Uncertainty principles compared for a quadratic-plus-quartic potential in three dimensions

(a) A particle in three dimensions has H = −∇² + V with V = r⁴/4 − r² (ħ²/2m = 1). E₀ is its lowest energy with angular momentum ℓ = 1. Find which inequalities for the kinetic energy T bound E₀, and how well.
(b) As in (a), with ℓ = 2.
(c) As in (a), with ℓ = 3.

Bounds are rounded outwards (lower ones down, upper ones up). Gaps and percentages come from the rounded numbers as printed.

(a) Writing ψ = rYf(r), with Y a spherical harmonic, makes f a radial function in 5 dimensions, with ∇²f = f″ + 4f′/r and weight r⁴.

The radial field r^q has divergence (q + 4)r^(q − 1), so Cauchy–Schwarz gives 4T⟨r^(2q)⟩ ≥ (q + 4)²⟨r^(q − 1)⟩². The power means ⟨r^k⟩^(1/k) grow with k.

Hardy, q = −1. T ≥ (9/4)⟨1/r²⟩, so H ≥ U = r⁴/4 − r² + 9/(4r²), and
  r²(U + 1/16) = r⁶/4 − r⁴ + r²/16 + 9/4 = (1/4)r²(r² − 5/2)² + (1/4)(r² − 3)² ≥ 0
gives E₀ ≥ −1/16 > −0.063.

Coulomb, q = 0. With s = 1/⟨1/r⟩, T ≥ 4/s². But ⟨r²⟩ ≥ s² points the wrong way for −r², so the minimum of s⁴/4 − s² + 4/s², about 0.5814, is not shown to be a bound.

Heisenberg, q = 1. With s = √⟨r²⟩, T ≥ 25/(4s²), while ⟨r⁴⟩ ≥ s⁴ and ⟨r²⟩ = s². So ⟨H⟩ ≥ F = s⁴/4 − s² + 25/(4s²), and
  s²(F − 32/25) = s⁶/4 − s⁴ − 32s²/25 + 25/4 = (s² − 16/5)²(s²/4 + 3/5) + 53/500 ≥ 0
gives E₀ ≥ 32/25 = 1.28.

Upper bound. The mean energy of any trial state is at least E₀. The state f = e^(−ar²/2) has ⟨rⁿ⁺²⟩/⟨rⁿ⟩ = (n + 5)/(2a), and kinetic energy 5a/2. So ⟨H⟩ = 5a/2 + 35/(16a²) − 5/(2a), which has a minimum near a = 0.934, and a = 1 gives E₀ ≤ 5/2 + 35/16 − 5/2 = 35/16 < 2.188.

A more flexible state does better. Take f = (1 + 2r²/3)φ with φ = e^(−2r²/3), so that f′/φ = −8r³/9. Averaging over the normalized φ², ⟨rⁿ⁺²⟩/⟨rⁿ⟩ = 3(n + 5)/8, so ⟨r²⟩ = 15/8, ⟨r⁴⟩ = 315/64, ⟨r⁶⟩ = 8505/512 and ⟨r⁸⟩ = 280665/4096. Then
  norm = ⟨4r⁴/9 + 4r²/3 + 1⟩ = 35/16 + 5/2 + 1 = 91/16
  kinetic = ⟨64r⁶/81⟩ = 105/8
  potential = ⟨r⁸/9 − r⁶/9 − 13r⁴/12 − r²⟩ = 31185/4096 − 945/512 − 1365/256 − 15/8 = −5895/4096
and E₀ ≤ (105/8 − 5895/4096)/(91/16) = 47865/23296 < 2.055.

So 1.280 ≤ E₀ ≤ 2.055, a gap of 25% of the height above the bottom of the well (3.04). Numerically (uncertified) E₀ ≈ 2.0406. On the same scale the lower bounds −0.063 and 1.280 miss it by 69% and 25%, and the upper bounds 2.188 and 2.055 by 4.8% and 0.47%.

(b) Writing ψ = r²Yf(r), with Y a spherical harmonic, makes f a radial function in 7 dimensions, with ∇²f = f″ + 6f′/r and weight r⁶.

The radial field r^q has divergence (q + 6)r^(q − 1), so Cauchy–Schwarz gives 4T⟨r^(2q)⟩ ≥ (q + 6)²⟨r^(q − 1)⟩².

Hardy, q = −1. T ≥ (25/4)⟨1/r²⟩, so H ≥ U = r⁴/4 − r² + 25/(4r²), and
  r²(U − 32/25) = r⁶/4 − r⁴ − 32r²/25 + 25/4 = (r² − 16/5)²(r²/4 + 3/5) + 53/500 ≥ 0
gives E₀ ≥ 32/25 = 1.28.

Coulomb, q = 0. With s = 1/⟨1/r⟩, T ≥ 9/s². But ⟨r²⟩ ≥ s² points the wrong way for −r², so the minimum of s⁴/4 − s² + 9/s², about 2.134, is not shown to be a bound.

Heisenberg, q = 1. With s = √⟨r²⟩, T ≥ 49/(4s²), while ⟨r⁴⟩ ≥ s⁴ and ⟨r²⟩ = s². So ⟨H⟩ ≥ F = s⁴/4 − s² + 49/(4s²), and
  s²(F − 3) = s⁶/4 − s⁴ − 3s² + 49/4 = (1/4)s²(s² − 4)² + (s² − 7/2)² ≥ 0
gives E₀ ≥ 3.

Upper bound. The state f = e^(−ar²/2) has ⟨rⁿ⁺²⟩/⟨rⁿ⟩ = (n + 7)/(2a), and kinetic energy 7a/2. So ⟨H⟩ = 7a/2 + 63/(16a²) − 7/(2a), which has a minimum near a = 1.06, and a = 1 gives E₀ ≤ 7/2 + 63/16 − 7/2 = 63/16 < 3.938.

A more flexible state does better. Take f = (1 + r²)φ with φ = e^(−3r²/4), so that f′/φ = r/2 − 3r³/2. Averaging over the normalized φ², ⟨rⁿ⁺²⟩/⟨rⁿ⟩ = (n + 7)/3, so ⟨r²⟩ = 7/3, ⟨r⁴⟩ = 7, ⟨r⁶⟩ = 77/3 and ⟨r⁸⟩ = 1001/9. Then
  norm = ⟨r⁴ + 2r² + 1⟩ = 7 + 14/3 + 1 = 38/3
  kinetic = ⟨9r⁶/4 − 3r⁴/2 + r²/4⟩ = 231/4 − 21/2 + 7/12 = 287/6
  potential = ⟨r⁸/4 − r⁶/2 − 7r⁴/4 − r²⟩ = 1001/36 − 77/6 − 49/4 − 7/3 = 7/18
and E₀ ≤ (287/6 + 7/18)/(38/3) = 217/57 < 3.808.

So 3.000 ≤ E₀ ≤ 3.808, a gap of 17% of the height above the bottom of the well (4.79). Numerically (uncertified) E₀ ≈ 3.7878. On the same scale the lower bounds 1.280 and 3.000 miss it by 52% and 16%, and the upper bounds 3.938 and 3.808 by 3.1% and 0.42%.

(c) Writing ψ = r³Yf(r), with Y a spherical harmonic, makes f a radial function in 9 dimensions, with ∇²f = f″ + 8f′/r and weight r⁸.

The radial field r^q has divergence (q + 8)r^(q − 1), so Cauchy–Schwarz gives 4T⟨r^(2q)⟩ ≥ (q + 8)²⟨r^(q − 1)⟩².

Hardy, q = −1. T ≥ (49/4)⟨1/r²⟩, so H ≥ U = r⁴/4 − r² + 49/(4r²), and
  r²(U − 3) = r⁶/4 − r⁴ − 3r² + 49/4 = (1/4)r²(r² − 4)² + (r² − 7/2)² ≥ 0
gives E₀ ≥ 3.

Coulomb, q = 0. With s = 1/⟨1/r⟩, T ≥ 16/s². But ⟨r²⟩ ≥ s² points the wrong way for −r², so the minimum of s⁴/4 − s² + 16/s², about 4.000, is not shown to be a bound.

Heisenberg, q = 1. With s = √⟨r²⟩, T ≥ 81/(4s²), while ⟨r⁴⟩ ≥ s⁴ and ⟨r²⟩ = s². So ⟨H⟩ ≥ F = s⁴/4 − s² + 81/(4s²), and
  s²(F − 5) = s⁶/4 − s⁴ − 5s² + 81/4 = (1/4)s²(s² − 4)² + (s² − 9/2)² ≥ 0
gives E₀ ≥ 5.

Upper bound. Take f = φ = r^(3/2) e^(−3r²/4), so that f′/φ = 3/(2r) − 3r/2. Averaging over the normalized φ², ⟨rⁿ⁺²⟩/⟨rⁿ⟩ = (n + 12)/3, so ⟨1/r²⟩ = 3/10, ⟨r²⟩ = 4 and ⟨r⁴⟩ = 56/3. Then
  kinetic = ⟨9r²/4 − 9/2 + 9/(4r²)⟩ = 9 − 9/2 + 27/40 = 207/40
  potential = ⟨r⁴/4 − r²⟩ = 14/3 − 4 = 2/3
and E₀ ≤ 207/40 + 2/3 = 701/120 < 5.842.

So 5.000 ≤ E₀ ≤ 5.842, a gap of 12% of the height above the bottom of the well (6.81). Numerically (uncertified) E₀ ≈ 5.8140. On the same scale the lower bounds 3.000 and 5.000 miss it by 41% and 12%, and the upper by 0.41%.